Moment hierarchy for the spin-1/2 Heisenberg model on a modulated checkerboard lattice, J = (−1, 0.5, 1, 0.3)

Spins 1/2 sit on an infinite checkerboard lattice with a periodic pattern of couplings. Its 2D cell has two sites (A1, A2), and A1(0,1) is A1 shifted by (0,1) cells. Each cell's six bonds form four symmetry classes:
class 1, J₁ = −1: A1–A2 (making dimers)
class 2, J₂ = 0.5: A1–A1(0,1), A2–A2(1,0) (making chains)
class 3, J₃ = 1: A1–A2(−1,0), A1–A2(0,−1) (making chains)
class 4, J₄ = 0.3: A1–A2(−1,−1) (making dimers)
H = Σ J Sᵢ·Sⱼ counts each bond once, with ħ = 1. Bound the ground-state energy per site, e.

Bounds and proved ranges are rounded outwards (lower ends down, upper ends up), and a tiny safety margin can shift even round values. Gaps and percentages come from the printed numbers.

Let c₁, c₂, c₃, c₄ be the means of ⟨S·S⟩ over each class. Then e = −0.5 c₁ + 0.5 c₂ + c₃ + 0.15 c₄. Squares give a first bound. Their four-spin terms cancel by S×S = iS, and an unbonded pair is given its extreme S·S.
Let S be A1's spin, and L₁ the spin of A2, L₂ the sum over A1(0,1), A1(0,−1), L₃ the sum over A2(−1,0), A2(0,−1) and L₄ the spin of A2(−1,−1). For U = −2.33 S + 0.1 L₁ − 0.21 L₂ − 0.5 L₃ − 0.07 L₄ + iS×(−0.21 L₁ + 0.41 L₂ + L₃ + 0.15 L₄) and V = 1.17 + S·(−0.21 L₁ + 0.41 L₂ + L₃ + 0.15 L₄),
  0 ≤ U†·U + V² = 5.440575 − 2.0221 S·L₁ + 3.5083 S·L₂ + 7.33 S·L₃ + 1.3327 S·L₄ + 0.043075 L₁² − 0.17115 L₁·L₂ − 0.415 L₁·L₃ − 0.06125 L₁·L₄ + 0.170175 L₂² + 0.825 L₂·L₃ + 0.12165 L₂·L₄ + L₃² + 0.295 L₃·L₄ + 0.021775 L₄².
On average S·L₁ = c₁, S·L₂ = 2c₂, S·L₃ = 2c₃, S·L₄ = c₄, L₁² = 0.75, L₁·L₂ ≥ −0.75 + c₃, L₁·L₃ ≥ −0.75 + c₂, L₁·L₄ ≥ −0.75, L₂² ≤ 2, L₂·L₃ ≤ 0.5 + c₁ + c₄, L₂·L₄ ≤ 0.25 + c₃, L₃² ≤ 2, L₃·L₄ ≤ 0.25 + c₂ and L₄² = 0.75, so −1.1971 c₁ + 6.8966 c₂ + 14.6105 c₃ + 2.1577 c₄ ≥ −8.831775.
Multiplying by 0.06844 gives e ≥ −0.60445 + R, with the remainder R = −0.41808 c₁ + 0.028 c₂ + 0.00006 c₃ + 0.00233 c₄ (rounded away from zero). Since c₁ ≤ 1/4, c₂ ≥ −3/4, c₃ ≥ −3/4 and c₄ ≥ −3/4, R ≥ −0.12732. So e ≥ −0.7318.

Any state bounds e from above. These repeat a unit along the given cell vectors, perhaps with commuting or disjoint gates on top, so that interval arithmetic can evaluate them on the infinite lattice.
optimized unit | repeated by | e ≤
four unentangled spins | (1,1) (1,−1) | −0.4625 + 10⁻⁶
four spins with 12 commuting gates exp(−iθSᶻSᶻ), one a bond, in local axes | (1,1) (1,−1) | −0.5688
two 12-site clusters | (4,0) (1,3) | −0.5530
one 16-site cluster joined by three 4-site gates | (2,−2) (1,3) | −0.5816

The matrix ⟨P†Q⟩ over any list of operators is positive semidefinite in every state. A ground state averaged over symmetries keeps its energy, so entries can be equated under translations and 2 point operations, and many vanish or coincide by spin symmetries and time reversal. Optimizing over the remaining entries, or moments, is a semidefinite program, whose dual certificate is verified in interval arithmetic. The list is centred on A1, with 1 included, and reach is the sum of an operator's sites' distances from the centre, in bonds. For example, with A1, A2, A1(0,1) as sites 0 to 2, the matrix's real part, summed over components, includes
P \ Q | S₀ | S₁ | S₂ | iS₀×S₁ | iS₀×S₂
S₀ | 3/4 | c₁ | c₂ | −c₁ | −c₂
S₁ | c₁ | 3/4 | c₃ | c₁ | 0
S₂ | c₂ | c₃ | 3/4 | 0 | c₂
iS₀×S₁ | −c₁ | c₁ | 0 | 3/8 − (1/2)c₁ | (1/2)c₃
iS₀×S₂ | −c₂ | 0 | c₂ | (1/2)c₃ | 3/8 − (1/2)c₂

rung | operators added (how many) | moments | e ≥ | relative gap to −0.5816 | uncertified c₁, c₂, c₃, c₄ | seconds
1 | Sᵢ to reach 1 (7) | 12 | −1.3876 | 139% | 0.75, −0.75, −0.75, 0.75 | <0.1
2 | Sᵢ to reach 2 (23) | 41 | −1.3876 | 139% | 0.75, −0.75, −0.75, 0.75 | <0.1
3 | Sᵢ·Sⱼ on bonds to reach 3 (30) | 188 | −0.7245 | 25% | 0.23, −0.29, −0.50, 0.22 | <0.1
4 | Sᵢ×Sⱼ on bonds to reach 3 (30) | 473 | −0.6289 | 8.1% | 0.22, −0.28, −0.41, 0.21 | 0.1
5 | rank-2 SᵢSⱼ on bonds to reach 3 (30) | 473 | −0.6289 | 8.1% | 0.22, −0.28, −0.41, 0.21 | 0.2
6 | products of spins two steps apart to reach 2 (75) | 1169 | −0.6179 | 6.2% | 0.21, −0.27, −0.41, 0.20 | 1
7 | three-spin products to reach 2 (60) | 1169 | −0.6133 | 5.5% | 0.21, −0.27, −0.40, 0.20 | 1
8 | Sᵢ to reach 4 (79); Sᵢ·Sⱼ on bonds to reach 4 (52); three-spin products to reach 3 (140) | 4168 | −0.6065 | 4.3% | 0.21, −0.27, −0.40, 0.20 | 28
Rank 2 is the symmetric traceless part of the tensor product, and pairs two steps apart get all three products. Three-spin products live on connected triples, as Sᵢ(Sⱼ·Sₖ) and Sᵢ·(Sⱼ×Sₖ). The levels of a three-arm star require c₂ + 2c₃ ≥ −1.25, but rungs 1, 2 and 3 have −2.25, −2.25 and −1.29. Rung 4 has −1.10.

Starting from rung 7's −0.6133, each group of operators is either dropped or extended by one shell, and the extensions' gains were used to choose rung 8:
operators | e ≥ if dropped | next reach (how many) | moments | e ≥ if extended
Sᵢ | −0.6215 | 3 (47) | 1730 | −0.6110
Sᵢ·Sⱼ on bonds | −0.6137 | 4 (52) | 1508 | −0.6132
Sᵢ×Sⱼ on bonds | −0.6210 | 4 (52) | 1847 | −0.6123
rank-2 SᵢSⱼ on bonds | −0.6133 | 4 (52) | 2186 | −0.6133
products of spins two steps apart | −0.6190 | not run | – | –
three-spin products | −0.6179 | 3 (140) | 1539 | −0.6102
Dropping Sᵢ costs most, 0.0082 or 26% of that rung's gap. Of the extensions that were run, that of three-spin products gains most, 0.0031 or 9.8% of that rung's gap. Adding Sᵢ·Sⱼ on bonds gained 0.6631 at first, but only 0.0004 of that is lost by dropping them now.

Rung 8 raises the −0.7318 worked out above to −0.6065, with a separate certificate that isn't printed. So −0.6065 ≤ e ≤ −0.5816, which is 0.1191 to 0.1440 below the unentangled state's −0.4625. Diagonalizing 20 sites with periods (3,−1) (1,3) gives an uncertified −0.6091, which the lower bound rules out for the infinite lattice. Minimizing and maximizing a mean under rung 7 and e ≤ −0.5816 bounds it too.
symmetry-averaged mean | rung 8, uncertified | best trial state | proved range
c₁ | 0.210 | 0.208 | 0.132 to 0.247
c₂ | −0.270 | −0.266 | −0.371 to −0.147
c₃ | −0.396 | −0.375 | not run
c₄ | 0.198 | 0.204 | 0.040 to 0.245
S·S on A1–A1(1,0) (2 steps) | −0.205 | not run | −0.310 to −0.079
S·S on A1–A1(1,1) (2 steps) | 0.163 | not run | −0.091 to 0.243
S·S on A1–A1(2,0) (3 steps) | 0.169 | not run | ≥ −0.137
S·S on A1–A2(1,1) (3 steps) | 0.169 | not run | not run
S·S on A1–A1(2,2) (4 steps) | 0.158 | not run | not run

At other values of J₄, rung 7 and a state with commuting gates, its repeating unit and angles chosen afresh for each row, give these bounds, beside the rung's uncertified means:
J₄ | e ≥ | e ≤ | relative gap | c₁ | c₂ | c₃ | c₄ | S·S on A1–A1(1,0)
−0.3 | −0.6768 | −0.6334 | 6.9% | 0.22 | −0.29 | −0.39 | 0.22 | −0.23
−0.1 | −0.6551 | −0.6116 | 7.1% | 0.22 | −0.28 | −0.39 | 0.21 | −0.22
0.1 | −0.6339 | −0.5901 | 7.4% | 0.21 | −0.28 | −0.40 | 0.21 | −0.22
0.5 | −0.5938 | −0.5479 | 8.4% | 0.21 | −0.26 | −0.41 | 0.19 | −0.20
0.7 | −0.5774 | −0.5273 | 9.5% | 0.20 | −0.24 | −0.40 | 0.12 | −0.17
1.1 | −0.5720 | −0.4961 | 15% | 0.18 | −0.15 | −0.35 | −0.09 | −0.08